Ground-state bootstrap of two planar rotors with antiferromagnetic coupling

The angles φⱼ have period 2π, and nⱼ = −i ∂/∂φⱼ has no cut-off. H = n₁² + 0.5n₂² + V, with
  V = −2 cos 2φ₁ + cos(φ₁ − φ₂).
Bound the ground energy E₀ on both sides.

Bounds are rounded outwards (lower ones down, upper ones up). Gaps and growth factors come from the printed numbers, and keep two significant digits.

The ground state is invariant under (φ₁, φ₂) → (−φ₁, −φ₂) and (φ₁, φ₂) → (φ₁ + π, φ₂ + π). For an angle θ, write i[H, θ] = 2κm with [θ, m] = i, and V′ = i[m, V]. The stationarity of m sin tθ is the recursion 2κt⟨m cos tθ m⟩ = ⟨V′ sin tθ⟩ − ½κt³⟨cos tθ⟩. For instance, at t = 1:
  θ = 2φ₁: κ = 4, m = 0.5n₁, V′ = 2 sin 2φ₁ − 0.5 sin(φ₁ − φ₂)
    ⟨m cos θ m⟩ = (4 − 8⟨cos 2φ₁⟩ − ⟨cos(φ₁ + φ₂)⟩ − 4⟨cos 4φ₁⟩ + ⟨cos(3φ₁ − φ₂)⟩)/32
  θ = φ₁ − φ₂: κ = 1.5, m = (2n₁ − n₂)/3, V′ = (8 sin 2φ₁ − 3 sin(φ₁ − φ₂))/3
    ⟨m cos θ m⟩ = (−6 + 16⟨cos(φ₁ + φ₂)⟩ − 9⟨cos(φ₁ − φ₂)⟩ − 16⟨cos(3φ₁ − φ₂)⟩ + 6⟨cos(2φ₁ − 2φ₂)⟩)/36

For a real periodic F, H is the local energy ε = (H exp F)/exp F plus a positive form in the operators ∂ⱼ − ∂ⱼF. Take
  F = 0.3 cos 2φ₁ − 0.3 cos(φ₁ − φ₂)
  ∂₁F = −0.6 sin 2φ₁ + 0.3 sin(φ₁ − φ₂)
  ∂₂F = −0.3 sin(φ₁ − φ₂)
  ε = −0.2475 − 0.8 cos 2φ₁ + 0.18 cos(φ₁ + φ₂) + 0.55 cos(φ₁ − φ₂) + 0.18 cos 4φ₁ − 0.18 cos(3φ₁ − φ₂) + 0.0675 cos(2φ₁ − 2φ₂)
A sum of squares proves ε ≥ −1.39, so E₀ ≥ −1.39. With more harmonics,
  F = 0.35 cos 2φ₁ − 0.18 cos(φ₁ + φ₂) − 0.53 cos(φ₁ − φ₂) − 0.01 cos 4φ₁ + 0.01 cos(3φ₁ − φ₂) − 0.02 cos(2φ₁ − 2φ₂)
  ε = −0.48245 − 0.50575 cos 2φ₁ + 0.1036 cos(φ₁ + φ₂) + 0.2782 cos(φ₁ − φ₂) − 0.0197 cos 2φ₂ + 0.0805 cos 4φ₁ − 0.1472 cos(3φ₁ + φ₂) − 0.2796 cos(3φ₁ − φ₂) + 0.0227 cos(2φ₁ + 2φ₂) + 0.095175 cos(2φ₁ − 2φ₂) − 0.0036 cos(φ₁ − 3φ₂) − 0.028 cos 6φ₁ + 0.0072 cos(5φ₁ + φ₂) + 0.0422 cos(5φ₁ − φ₂) − 0.04655 cos(4φ₁ − 2φ₂) + 0.0318 cos(3φ₁ − 3φ₂) + 0.0008 cos 8φ₁ − 0.0012 cos(7φ₁ − φ₂) + 0.002075 cos(6φ₁ − 2φ₂) − 0.0014 cos(5φ₁ − 3φ₂) + 0.0012 cos(4φ₁ − 4φ₂)
Now ε ≥ −1.07, so E₀ ≥ −1.07.

At level L, an operator O combines products of up to L of V's exponentials, and of up to L − 1 with one nⱼ. Every state has ⟨O†O⟩ ≥ 0, and the ground state is stationary and has ⟨O†[H, O]⟩ ≥ 0 too. The least and greatest ⟨H⟩ that they allow bound E₀, by exactly checked semidefinite duals. The gap is from the lower bound to the best trial energy, relative to the energy gained from V, −E₀ ≈ 0.814.

L | operators | lower, from ⟨O†O⟩ alone | lower | upper | gap | seconds
1 | 7 | −1.182 | −1.028 | none | 0.26 | 0.04
2 | 23 | −0.861 | −0.8210 | 1.088 | 0.0091 | 0.1
3 | 51 | −0.8219 | −0.813650 | −0.382 | 4.0×10⁻⁵ | 0.7
4 | 91 | −0.8149 | −0.813617853 | −0.492 | 3.9×10⁻⁸ | 5

Trial states give E₀ ≤ −0.727 (a product state) and E₀ ≤ −0.813617821 (all |nⱼ| ≤ 15). The bootstrap's upper bound can't pass about −0.746, the ground energy with n shifted by (0.5, 0), whose commutators are the same. With constraints left out at level 3:

restriction | lower | distance from the best trial energy grows by
only multiples of one term's angle | −0.8218 | ×250
⟨O†[H, O]⟩ ≥ 0 only at level 2, stationarity kept | −0.81453 | ×28
no product of three exponentials | −0.81395 | ×10
no new operator uses 2φ₁ | −0.8187 | ×160
no new operator uses φ₁ − φ₂ | −0.8182 | ×140

The constraints bound other means too. The last two columns are uncertified.

mean of | certified at level 3, with ⟨H⟩ ≤ the trial energy | an optimum of ⟨O†O⟩ ≥ 0 at level 1 | product state
cos(φ₁ − φ₂) | [−0.5868, −0.5837] | −0.66 | −0.58
cos 2φ₁ | [0.4653, 0.4678] | 0.55 | 0.51
n₁² | [0.5766, 0.5822] | 0.45 | 0.70
n₁n₂ | [−0.1036, −0.1017] | −0.062 | 0 within 10⁻⁴
n₂² | [0.2488, 0.2523] | 0.25 | 0.36

Second-order perturbation theory gives −0.8333, which is provably too low. The harmonic approximation min V + ½Σω, with min V ≈ −3 and ω ≈ 0.940, 4.256, gives −0.402, which is provably too high.